Ising network of six spins with a mode that stretches one bond and shortens another

With Pauli matrices X, Y, Z, and no cut-off on the quanta, whose energy is the unit,
H = h + a†a + gV(a + a†), g = 0.6,
h = 0.5(X₁ + X₂ + X₃ + X₄ + X₅ + X₆) + Z₁Z₂ + Z₁Z₅ + Z₂Z₃ + Z₂Z₅ + Z₂Z₆ + Z₃Z₄ + Z₃Z₆ + Z₄Z₅ + Z₄Z₆,
V = Z₁Z₅ − Z₂Z₃.
Enclose the lowest energy E.

Bounds are rounded outwards (lower ones down, upper ones up). Gaps come from the printed numbers.

h has the lowest level −5.927. With |A|² = A†A, dropping |a + gV|² leaves h − 0.36V² ≥ −6.958, where
V² = 2 − 2Z₁Z₂Z₃Z₅.
The bound ignores the commutators
C = [h, V] = −i(Y₁Z₅ + Z₁Y₅ − Y₂Z₃ − Z₂Y₃),
D = [V, C] = −2(X₁ + X₂ + X₃ + X₅),
C†C = 4 + 2(X₁X₅ + X₂X₃) − 2(Y₁Y₂Z₃Z₅ + Y₁Z₂Y₃Z₅ + Z₁Y₂Z₃Y₅ + Z₁Z₂Y₃Y₅).

Eigenstates have ⟨[H, Va]⟩ = ⟨(C − V)a − gV²⟩ = 0. Adding cg times this and its adjoint turns the square into |a + g(1 − c)V − gcC|², and leaves h − g²[(1 + c²)V² − c(1 − c)D + c²C†C]. Its lowest level, a lower bound on E for any c, is at least −6.931 at c = 0.03, −6.917 at 0.05, −6.898 at 0.1, −6.900 at 0.15 and −6.923 at 0.2 (near the best of eleven values tried, 10 ms in all). For c = 0.1 the operator is
h − 0.3636V² + 0.0324D − 0.0036C†C = −0.7416 + 0.4352(X₁ + X₂ + X₃ + X₅) + 0.5(X₄ + X₆) + Z₁Z₂ + Z₁Z₅ + Z₂Z₃ + Z₂Z₅ + Z₂Z₆ + Z₃Z₄ + Z₃Z₆ + Z₄Z₅ + Z₄Z₆ − 0.0072(X₁X₅ + X₂X₃) + 0.0072(Y₁Y₂Z₃Z₅ + Y₁Z₂Y₃Z₅ + Z₁Y₂Z₃Y₅ + Z₁Z₂Y₃Y₅) + 0.7272Z₁Z₂Z₃Z₅.

The adiabatic bound works with the coordinate q = (a + a†)/2 instead. The zero-point energy of an oscillator of frequency κ gives a†a ≥ (1 − κ²)q² − (1 − κ)/2, and what is left can be minimized at each q. The lowest level of h + 1.2qV is concave in q, so it lies above its chords, and its slope is at most 2.4 in size. At q = −1.4, −1.2, …, 1.4 it is at least −8.713, −8.255, −7.803, −7.361, −6.934, −6.535, −6.186, −5.927, −5.786, −5.753, −5.812, −5.971, −6.233, −6.575, −6.966. With κ = 0.2 the worst piece is −5.543 + 2.26q + 0.96q² − 0.4, at q ≈ −1.177, so E ≥ −7.274. A finer and wider grid gives −7.273 at κ = 0.2, and a coherent state at q = −1.15 gives E ≤ −6.818.

Ritz gives −6.375 with 1 quantum, −6.631 with 2, −6.813 with 4 and −6.841527 with 8. From below, E ≥ x if every 64×64 pivot Fₙ = h + n − x − (n + 1)g²VFₙ₊₁⁻¹V is positive, where a completed square shows Fₙ ≥ n/2 for large n. With that and Ritz at 20 quanta, E is in [−6.8415993, −6.8415992] (70 ms). Relative to the shift from h's level (≈ 0.915) the gaps are 13% (square), 6.2% (commutator) and 47% (adiabatic).

uncertified means | h | V² | D | C†C
lowest level at c = 0 | −5.72 | 3.43 | 2.88 | 4.07
at c = 0.1 | −5.67 | 3.55 | 2.49 | 4.06
Ritz state, with ⟨a†a⟩ ≈ 1.2 | −5.57 | 3.69 | 1.95 | 4.29

As g varies, with the lower bounds on the left:
g | square | commutator (c) | adiabatic (κ) | E | coherent state
0.15 | −5.974 | −5.966 (0.2) | −6.085 (0.82) | [−5.958, −5.957] | −5.944
0.3 | −6.132 | −6.102 (0.15) | −6.327 (0.55) | [−6.070, −6.069] | −6.026
0.45 | −6.446 | −6.393 (0.15) | −6.705 (0.3) | [−6.339, −6.338] | −6.293
0.6 | −6.958 | −6.898 (0.1) | −7.273 (0.2) | [−6.842, −6.841] | −6.818
0.9 | −8.610 | −8.564 (0.05) | −9.001 (0.1) | [−8.525, −8.524] | −8.517
1.2 | −11.055 | −11.019 (0.05) | −11.484 (0.05) | [−10.997, −10.996] | −10.994